A one-dimensional complex A₃BC with contact forces

The real line holds three bosons A of mass 2 and charge −1, one particle B of mass 5 and charge 1 and one particle C of mass 1 and charge 4. H = Σpᵢ²/2mᵢ + Σgᵢⱼδ(xᵢ − xⱼ) over ten pairs (ħ = 1), with the charges' products g(AA) = 1, g(AB) = −1, g(AC) = −4 and g(BC) = 4. Is A₃BC stable, and where is the bottom E of its spectrum?

Decimal bounds are rounded outwards (lower ones down, upper ones up). Percentages come from the printed bounds.

A pair of reduced mass μ has the cusp exp(−κ|x|), with κ = −μg: κ(AA) = −1 × 1 = −1, κ(AB) = 1 × 10/7 = 10/7, κ(AC) = 4 × 2/3 = 8/3 and κ(BC) = −4 × 5/6 = −10/3. So AB is bound at −½ × 10/7 × 1 = −5/7 and AC is bound at −½ × 8/3 × 4 = −16/3.

Hall–Post: the internal kinetic energy is the sum of the pairs' relative ones with weights (mᵢ + mⱼ)/12, and each weight divides that pair's energy. Dropping the AA and BC repulsion leaves E ≥ −3 × (5/7)/(7/12) − 3 × (16/3)/(1/4) = −3316/49 ≥ −67.6735.

Barta: E is at least the least Hψ/ψ of any positive ψ. The product ψ of the ten cusps cancels every δ, and decays in each gap at the rate a = Σκ of the pairs spanning it. With vᵢ = −∂ᵢ ln ψ/mᵢ, the ten orderings up to reflection have
ordering | a | v | Hψ/ψ = −Σ½mv² | probability, rounded to sum to 1
AAABC | 44/21, 130/21, 86/7, 14/3 | −22/21, −43/21, −64/21, 32/21, 14/3 | −4597/147 | 0.0003
AAACB | 44/21, 130/21, 86/7, 20/21 | −22/21, −43/21, −64/21, 34/3, 4/21 | −11597/147 | 0.0015
AABAC | 44/21, 130/21, 10/7, 14/3 | −22/21, −43/21, 20/21, −34/21, 14/3 | −3097/147 | 0.0025
AABCA | 44/21, 130/21, 10/7, 44/21 | −22/21, −43/21, 20/21, −2/3, 22/21 | −435/49 | 0.0057
AACAB | 44/21, 130/21, 4/21, 20/21 | −22/21, −43/21, 6, −8/21, 4/21 | −10375/441 | 0.0935
AACBA | 44/21, 130/21, 4/21, 44/21 | −22/21, −43/21, 6, −8/21, 22/21 | −10915/441 | 0.0425
ABAAC | 44/21, 4/21, 10/7, 14/3 | −22/21, 8/21, −13/21, −34/21, 14/3 | −2257/147 | 0.0827
ABACA | 44/21, 4/21, 10/7, 44/21 | −22/21, 8/21, −13/21, −2/3, 22/21 | −155/49 | 0.1842
ACAAB | 44/21, 10/7, 4/21, 20/21 | −22/21, 2/3, 13/21, −8/21, 4/21 | −95/49 | 0.4052
BAAAC | 20/21, 4/21, 10/7, 14/3 | −4/21, 8/21, −13/21, −34/21, 14/3 | −2077/147 | 0.1819
The least value, in AAACB, proves E ≥ −11597/147 ≥ −78.8912. The probabilities go as 1/Πa, and averaging with their unrounded values gives E ≤ −8.6880.

The v need not be a gradient. Squaring ∂ᵢ + mᵢvᵢ proves E ≥ −max Σ½mv² whenever the separation speeds of two neighbours, before and after their exchange, add up to at least −2g: −2 for AA, 2 for AB, 8 for AC and −8 for BC. The optimum rounds to this, with v reversed and negated in mirror images.
ordering | v | Σ½mv²
AAABC | −0.52, −1.52, −2.52, 1.82, 0 | 17.2122
AAACB | −0.01, −0.8, −1.8, 5.17, 0 | 17.24455
AABAC | −0.96, −1.96, 0.92, −1.42, 4.08 | 17.2188
AABCA | −1.52, −2.52, 1.61, −1.67, 0.83 | 17.2244
AACAB | −1.75, −2.75, 1.15, 2.18, 0.69 | 17.2289
AACBA | −0.4, −1.4, 3.58, −1, 2.49 | 17.2283
ABAAC | −1.26, 0.33, −0.55, −1.55, 5.04 | 17.26565
ABACA | −2.42, 0.36, −1.77, 1.25, 2.66 | 17.17015
ACAAB | −3.05, −1.99, 2.11, 1.11, 0.33 | 17.239
BAAAC | −0.15, 0.26, −0.74, −1.74, 5.2 | 17.21905
In AAACB, for instance, AA has 2 × (−0.79) = −1.58, AA has 2 × (−1) = −2, AC has 6.97 + 1.03 = 8 with AACAB and CB has −5.17 − 1.82 = −6.99 with AAABC. Hence E ≥ −17.26565.

For an upper bound, let the rate in a gap depend freely on the two groups that it separates: a = 3.4 for A–A₂BC, 0.96 for B–A₃C, 5.6 for C–A₃B, 6.1 for A₂–ABC, 2.6 for AB–A₂C, 4.5 for AC–A₂B and 8.1 for BC–A₃.
ordering | probability | v | Σ½mv² | contacts Σga
AAABC | 0.0117 | −1.7, −1.35, −1, 0.5, 5.6 | 22.02 | 3.4 + 6.1 − 8.1 + 22.4 = 23.8
AAACB | 0.0681 | −1.7, −1.35, −1, 7.14, 0.192 | 31.29 | 3.4 + 6.1 − 32.4 + 3.84 = −19.06
AABAC | 0.0210 | −1.7, −1.35, 0.32, −0.55, 5.6 | 20.95 | 3.4 − 6.1 − 4.5 − 22.4 = −29.6
AABCA | 0.0346 | −1.7, −1.35, 0.32, 1.1, 1.7 | 8.464 | 3.4 − 6.1 + 18 − 13.6 = 1.7
AACAB | 0.2121 | −1.7, −1.35, 3.5, 0.82, 0.192 | 11.60 | 3.4 − 24.4 − 10.4 − 0.96 = −32.36
AACBA | 0.0599 | −1.7, −1.35, 3.5, −0.16, 1.7 | 13.79 | 3.4 − 24.4 + 10.4 − 3.4 = −14
ABAAC | 0.0493 | −1.7, 0.16, −0.95, −0.55, 5.6 | 19.84 | −3.4 − 2.6 + 4.5 − 22.4 = −23.9
ABACA | 0.0812 | −1.7, 0.16, −0.95, 1.1, 1.7 | 7.352 | −3.4 − 2.6 − 18 − 13.6 = −37.6
ACAAB | 0.2875 | −1.7, −1.1, 0.95, 0.82, 0.192 | 5.162 | −13.6 − 18 + 2.6 − 0.96 = −29.96
BAAAC | 0.1746 | −0.192, −0.82, −0.95, −0.55, 5.6 | 17.65 | −0.96 + 2.6 + 4.5 − 22.4 = −16.26
The unrounded entries give E ≤ −12.4218, and sums of 3, 8 and 24 such functions, with identical particles told apart and then symmetrized, give −12.7490, −13.3288 and −13.5643 (4.1 s).

Against E ≤ −13.5643, relative gaps are 399% for Hall–Post, 482% for Barta and 27% for the unrounded v, whose bound is −17.2308 (30 ms). Dropping the AA repulsion lowers that to −20.885. Dropping the BC repulsion lowers that to −19.964.

The same bound on the fragments gives thresholds of at least −16.5891 for B + A₃C, at least −11.8039 for AB + A₂C, at least −11.4685 for A + A₂BC, at least −6.4529 for AC + A₂B, at least −5.4747 for A₂ + ABC, at least −1.3557 for C + A₃B and 0 for BC + A₃. The upper bound is not below the value for B + A₃C, so stability is left open.